Rydberg blockade on a 20-site patch of the square lattice, at detuning Δ = 2

20 atoms sit on a square grid of spacing 1 (dots are empty):
  1  2  3  4  .  .
  5  6  7  8  9  .
 10 11 12 13 14 15
  . 16 17 18 19 20
A radius of 1.6 blockades 55 pairs. No such pair may be doubly excited. In units of half the Rabi frequency, H = −Σ σˣᵢ − Δk on the allowed configurations, where k counts excited atoms and Δ = 2. Bound the lowest energy E₀.

Bounds, including those on Hψ/ψ, ⟨k⟩ and the cliques' levels, are rounded outwards (lower ones down, upper ones up). Widths come from the printed bounds.

Keeping the blockade only inside the cliques {1,2,5,6}, {3,4,7,8}, {9}, {10,11,16}, {12,13,17,18}, {14,15,19,20} enlarges the space, which can only lower the energy. Each clique is then a superatom whose drive grows as √size, with lowest level −(2 + √(4 + 4×4))/2 > −3.237, −(2 + √(4 + 4×3))/2 = −3 and −(2 + √(4 + 4×1))/2 > −2.415, so E₀ ≥ −4×3.237 − 3 − 2.415 = −18.363.

Off-diagonal elements are ≤ 0, so E₀ ≥ min Hψ/ψ for any ψ > 0 (Barta). The N(k) configurations with k excitations leave at most F(k) atoms free to be excited. Take ψ = 0.92ᵏ. Then Hψ/ψ (last column) is lowest for an excited set that leaves the most free:
k | N | such a set | its free atoms | F | −k/0.92 − 2k − 0.92F ≥
0 | 1 | {} | {1…20} | 20 | −18.4
1 | 20 | {1} | {3,4,7…20} | 16 | −17.81
2 | 135 | {1,10} | {3,4,7,8,9,12,13,14,15,17,18,19,20} | 13 | −18.14
3 | 378 | {1,3,10} | {9,12,13,14,15,17,18,19,20} | 9 | −17.55
4 | 437 | {1,3,9,20} | {10,11,12,16,17,18} | 6 | −17.87
5 | 171 | {1,3,9,10,20} | {12,17,18} | 3 | −18.2
6 | 13 | {1,3,9,10,12,19} | {} | 0 | −18.53
So this ψ gives E₀ ≥ −18.53. From above, ψ = 1.2ᵏ weights the rows by N×1.44ᵏ ≈ 1, 28.8, 280, 1129, 1879, 1059, 116. The unrounded weights give ⟨k⟩ ≥ 3.891, so E₀ ≤ −(2 + 2/1.2)⟨k⟩ ≤ −14.26.

Now let ψ be any function of k. Barta gives E₀ ≥ −18.04 if every ratio r(k) = ψ(k+1)/ψ(k) has F(k)r(k) ≤ 18.04 − 2k − k/r(k−1). Rounding each down:
  r(0) = 18.04/20 → 0.902
  r(1) = (18.04 − 2 − 1/0.902)/16 → 0.9332
  r(2) = (18.04 − 4 − 2/0.9332)/13 → 0.9151
  r(3) = (18.04 − 6 − 3/0.9151)/9 → 0.9735
  r(4) = (18.04 − 8 − 4/0.9735)/6 → 0.9885
  r(5) = (18.04 − 10 − 5/0.9885)/3 → 0.9939
and finally 18.04 − 12 − 6/0.9939 ≈ 0.0032 ≥ 0. This is a tridiagonal eigenproblem with squared off-diagonals (k+1)F(k) = 20, 32, 39, 36, 30, 18. Rayleigh's upper bound replaces F(k) by its mean (k+1)N(k+1)/N(k), giving 20, 2²×135/20 ≈ 27.0, 3²×378/135 ≈ 25.2, 4²×437/378 ≈ 18.5, 5²×171/437 ≈ 9.78, 6²×13/171 ≈ 2.74.

Barta's and Rayleigh's bounds, each optimized separately, with parameters counted after symmetry and widths relative to the 3.6656 that driving provably gains below −12:
  ψ(k), from the two tridiagonal eigenvalues (6 parameters): [−18.0394, −14.4416], 98.2%
  a factor per excited atom (20 parameters, 0.1 s): [−17.5118, −15.5681], 53%
  × a function of k (25 parameters, 0.1 s): [−16.8372, −15.5753], 34%
  × a factor per free atom (43 parameters, 0.4 s): [−16.0296, −15.6499], 10%
  × pair factors at distance 2 in the blockade graph (99 parameters, 2 s): [−15.9228, −15.6534], 7.3%
  eigenvector (all 1155 configurations): [−15.6657, −15.6656]

Eigenvectors also give E₀ ≥ −14.5141 at Δ = 1.75 and −16.8703 at 2.25. By concavity in Δ, the ground state's ⟨k⟩ lies between 4(15.6656 − 14.5141) = 4.606 and 4(16.8703 − 15.6656) = 4.8188.